Delsarte–Yudin bounds for 24 particles on the sphere S²¹ with the Gaussian core exp(−3r²)

N = 24 classical particles lie on the unit sphere in ℝ²², and r is the chord between two. The energy E sums exp(−3r²) over all 276 pairs, and E₀ is its minimum.

Bounds are rounded outwards (lower ones down, upper ones up). Gaps come from the printed bounds.

With t = x·y = 1 − r²/2, a pair has f(t) = exp(6t − 6). The zonal polynomials of S²¹ are P₁ = t, P₂ = (22t² − 1)/21, P₃ = (8t³ − t)/7, P₄ = (208t⁴ − 48t² + 1)/161, … By the addition theorem, each structure factor S_k = 1 + (1/12) Σ_pairs P_k(t) is a sum of squares. For h = Σ c_k P_k,
E = 288 c₀ − 12 h(1) + Σ_pairs (f − h) + 12 Σ_(k≥1) c_k S_k,
so E₀ ≥ 288 c₀ − 12 h(1) if h ≤ f and c₁, c₂, … ≥ 0.

Where should h touch f? The uniform moments are ⟨t^j⟩ = 0, 1/22, 0, … If S₁ to S_m vanished, a particle's 23 partners would have Σ t^j = 24⟨t^j⟩ − 1 = −1, 1/11, −1, … up to j = m. Rule m, the Gauss or Radau quadrature for these sums, puts w partners at each root t of a polynomial. As f's derivatives are nonnegative, its Hermite interpolant there is an h ≤ f. Each has c_k ≥ 0, and proves E₀ ≥ 12 Σ w f. The last column is the rule's own 1 + Σ w P_(m+1)(t), which no real configuration can make negative. All entries are calculated from the unrounded t and w.
m | polynomial | t (w) | f(t) | lower bound | S_(m+1)
1 | 23t + 1 | −1/23 (23) | 0.001910 | 0.5270 | −0.050
2 | (t + 1)(121t + 5) | −1 (0.05), −0.041 (22.95) | 6.144×10⁻⁶, 0.001934 | 0.53271 | 1.1
At m = 3, 11t² + 231t + 10 has a root outside (−1, 1). Rule 2 has S₄ = 1.2, S₅ = 0.92, S₆ = 1.0, S₇ = 0.96, S₈ = 1.1, and nothing negative up to k = 14, so by duality those degrees add nothing.

For an explicit h of degree 2, round the nodes to −1, −0.05, −0.05 (doubled where h is tangent). Calculated unrounded and shown to 7 decimals, f's divided differences are
order 0: 0.0000061, 0.0018363, 0.0018363
order 1: 0.0019265, 0.0110178
order 2: 0.0095698
h = 0.0000061 + 0.0019265(t + 1) + 0.0095698(t + 1)(t + 0.05)
= 0.0024111 + 0.0119748t + 0.0095698t²
= 0.0028461 + 0.0119748 P₁ + 0.0091348 P₂.
Here f − h = (t + 1)(t + 0.05)² f⁽³⁾(ξ)/6 ≥ 0, h(1) = 0.023956 and E₀ ≥ 0.5322.

The best of 1000 numerical descents has, numerically, 2 kinds of site (22 + 2). Its pairs lie at t = −1 (×1), −1/21 (×231), 0 (×44), where f = 6.144×10⁻⁶, 0.001863, 0.002479. Its verified energy gives 0.53271 ≤ E₀ ≤ 0.53937. Relative to the upper bound, the gap is 2.3% at degree 1 and 1.2% at 2.

Of the remaining gap of 0.00666, Σ (f − h) supplies 34.8% (all shares are uncertified, and from unrounded values). Here the trial's pairs are assigned to the relaxed optimum's nearest shell in t:
r | partners, relaxed | partners, trial | share of gap
1.443 | 22.9 | 22.92 | 34.8%
2.000 | 0.052 | 0.08 | under 0.1%
The S_k supply 65.2%. Forbidding P_k at degree 2 adds the last column to the relative gap. A 0 means zero within the solvers' tolerance.
k | c_k | relaxed S_k | trial S_k | share of gap | loss
1 | 0.0124 | 0 | 0 | 0% | 98%
2 | 0.00955 | 0 | 0.038 | 65.2% | 1.0%

No slack term can exceed the gap, so a ground state has every r ≥ 1.19 (by interval bounds on the last f − h; the trial's least is 1.414) and S₁ ≤ 0.00666/(12c₁) ≤ 0.045, or |Σx| ≤ 1.1.